Contact forces on a line: energy bounds for AAB, AAC and AABC with masses 1 : 3 : 1

Particles on a continuous line, at zero total momentum, have H = Σpᵢ²/2mᵢ − Σgᵢⱼ δ(xᵢ − xⱼ), with ħ = 1, masses m_A = 1, m_B = 3 and m_C = 1, and couplings g_AA = −1, g_AB = 1, g_AC = 3 and g_BC = 1. Like particles are bosons. Bound the bottom E of the spectrum of AAB, AAC and AABC, and test its stability.

Bounds given as decimals are rounded outwards (lower ones down, upper ones up), and decimal values of ε down. Percentages come from the printed numbers.

Pairs. If the kinetic energy is shared out as Σaᵢⱼpᵢⱼ², with pᵢⱼ conjugate to xᵢ − xⱼ, each attractive pair contributes at least −g²/4a. With μ the reduced mass, the naive a = 1/[2μ(N − 1)], for N particles, drops the pairs' overall motion, and Hall and Post's a = (mᵢ + mⱼ)/(2μΣm) does not. Their optimized version also mixes spectators' momenta into each pᵢⱼ (particles are numbered alphabetically). Percentages are gaps to the best upper bound, relative to its size.
For AAB, the attractive pairs AB get a = 1/3 and E ≥ 2 × (−3/4) = −3/2 (218%), or a = 8/15 and E ≥ 2 × (−15/32) = −15/16 (98%). With p₁₃ = (p₁ − p₃)/2 − (22/59)p₂, the shares can be a = 0.65596, rounded down, and E ≥ −0.7623 (61%).
For AAC, the attractive pairs AC get a = 1/2 and E ≥ 2 × (−9/2) = −9 (133%), or a = 2/3 and E ≥ 2 × (−27/8) = −27/4 (75%). With p₁₃ = (p₁ − p₃)/2 − (19/82)p₂, the shares can be a = 0.9325, rounded down, and E ≥ −4.826 (25%).
For AABC, the attractive pairs AB, AC and BC get a = (2/9, 1/3, 2/9) and E ≥ 2 × (−9/8) + 2 × (−27/4) − 9/8 = −135/8 (162%), or a = (4/9, 1/3, 4/9) and E ≥ 2 × (−9/16) + 2 × (−27/4) − 9/16 = −243/16 (136%). With p₁₃ = (p₁ − p₃)/2 − (5/36)p₂ − (1/36)p₄, p₁₄ = (p₁ − p₄)/2 − (13/66)p₂ − (5/66)p₃ and p₃₄ = (p₃ − p₄)/2 − (3/62)(p₁ + p₂), the shares can be a = (0.27784, 0.79324, 0.25721), rounded down, and E ≥ −8.445 (31%).

Orderings. Cut space into the orderings of the particles, and split each contact's g into shares y and y′ for the two orderings that meet there. In one ordering, give the particles numbers u that step up by y from left to right. Completing the squares |∂ᵢΨ + 2mᵢuᵢΨ|², with Σmu shifted to 0, absorbs those shares and leaves the energy ε = −2[Σmu² − (Σmu)²/Σm], so E ≥ min ε. One choice is y = g/2. Another is Barta's, 2mᵢuᵢ = −∂ᵢ ln ψ for ψ = exp(−Σκᵢⱼ|xᵢ − xⱼ|) with κ = μg, and then ε is ψ's local energy. Mirror images are counted together.
For AAB, κ = −1/2 (AA) and 3/4 (AB).
ordering | ε for y = g/2 | 2mu from ψ | its ε
AAB | −2/5 | −1/4, −5/4, 3/2 | −19/16
ABA | −1 | −1/4, 0, 1/4 | −1/16
Halving is limited by ABA, where u = (0, 1/2, 1) and E ≥ −2[7/4 − (5/2)²/5] = −1 (112%). Barta's choice is limited by AAB, and gives E ≥ −19/16 (151%).
For AAC, κ = −1/2 (AA) and 3/2 (AC).
ordering | ε for y = g/2 | 2mu from ψ | its ε
AAC | −7/3 | −1, −2, 3 | −7
ACA | −9 | −1, 0, 1 | −1
Halving is limited by ACA, where u = (0, 3/2, 3) and E ≥ −2[45/4 − (9/2)²/3] = −9 (133%). Barta's choice is limited by AAC, and gives E ≥ −7 (81%).
For AABC, κ = −1/2 (AA), 3/4 (AB), 3/2 (AC) and 3/4 (BC).
ordering | ε for y = g/2 | 2mu from ψ | its ε
AABC | −1 | −7/4, −11/4, 3/4, 15/4 | −199/16
AACB | −23/3 | −7/4, −11/4, 9/4, 9/4 | −139/16
ABAC | −23/3 | −7/4, −3/4, −5/4, 15/4 | −151/16
ABCA | −23/3 | −7/4, −3/4, 3/4, 7/4 | −55/16
ACAB | −21 | −7/4, −3/4, 1/4, 9/4 | −43/16
BAAC | −11/3 | −9/4, −1/4, −5/4, 15/4 | −139/16
Halving is limited by ACAB, where u = (0, 3/2, 3, 7/2) and E ≥ −2[48 − 15²/6] = −21 (226%). Barta's choice is limited by AABC, and gives E ≥ −199/16 (93%).

Best shares. Maximizing min ε, with y + y′ ≥ g at each contact, is a convex problem, whose solution is rounded here. The last column compares its multipliers with the orderings' probabilities in the best one-term trial state, each rounded so that they add up to 1. For AAB:
ordering | y | ε | probability
AAB | −0.47, 0.62 | −0.5767 | 0.620 / 0.425
ABA | 0.38, 0.38 | −0.5776 | 0.380 / 0.575
So E ≥ −0.5776, and with six decimals in y, E ≥ −0.5770 (22%, 0.04 s).
For AAC:
ordering | y | ε | probability
AAC | −0.5, 1.97 | −4.195 | 0.641 / 0.509
ACA | 1.03, 1.03 | −4.244 | 0.359 / 0.491
So E ≥ −4.244, and with six decimals in y, E ≥ −4.213 (9.1%, 0.01 s).
For AABC:
ordering | y | ε | probability
AABC | −0.5, 1.16, 1.27 | −6.688 | 0.148 / 0.107
AACB | −0.5, 2, −0.27 | −6.746 | 0.151 / 0.140
ABAC | 0.63, −0.16, 1.92 | −6.727 | 0.191 / 0.159
ABCA | 0.91, 0.5, 1.08 | −6.693 | 0.220 / 0.257
ACAB | 0.85, 1, 0.09 | −6.675 | 0.155 / 0.208
BAAC | 0.37, −0.5, 2.15 | −6.766 | 0.135 / 0.129
So E ≥ −6.766, and with six decimals in y, E ≥ −6.714 (4.2%, 0.03 s).

Upper bounds. The state exp(−Σ c × gap between neighbours) is continuous if each rate c depends only on the two groups that the gap separates, and an ordering then has weight Π1/c, as does its mirror image.
For AAB, ψ has c = 1/4 (A|AB) and 3/2 (B|AA), and the weighted mean of its ε gives E ≤ −11/32. Rates (0.48, 1.3) give −0.4566, and a sum of six such terms gives −0.4723 (0.3 s).
For AAC, ψ has c = 1 (A|AC) and 3 (C|AA), and the weighted mean of its ε gives E ≤ −17/5. Rates (1.4, 2.7) give −3.787, and a sum of six such terms gives −3.863 (0.2 s).
For AABC, ψ has c = 7/4 (A|ABC), 9/4 (B|AAC), 15/4 (C|AAB), 9/2 (AA|BC) and 5/2 (AB|AC), and the weighted mean of its ε gives E ≤ −6.082. Rates (2.1, 2.6, 3.4, 4.3, 2.9) give −6.366, and a sum of six such terms gives −6.443 (2.1 s).

Result. The same method bounds the fragments, whose energies are the break-up thresholds. For AAB, −0.5770 ≤ E ≤ −0.4723. The thresholds obey E(AB) ≥ −3/8 and E(AA) ≥ 0, so AAB is stable by at least 0.097. For AAC, −4.213 ≤ E ≤ −3.863. The thresholds obey E(AC) ≥ −9/4 and E(AA) ≥ 0, so AAC is stable by at least 1.6. For AABC, −6.714 ≤ E ≤ −6.443. The thresholds obey E(AAC) ≥ −4.213, E(ABC) ≥ −3.728, E(AC) + E(AB) ≥ −2.625 and E(AAB) ≥ −0.577, and the rest are no lower than the last, so AABC is stable by at least 2.2.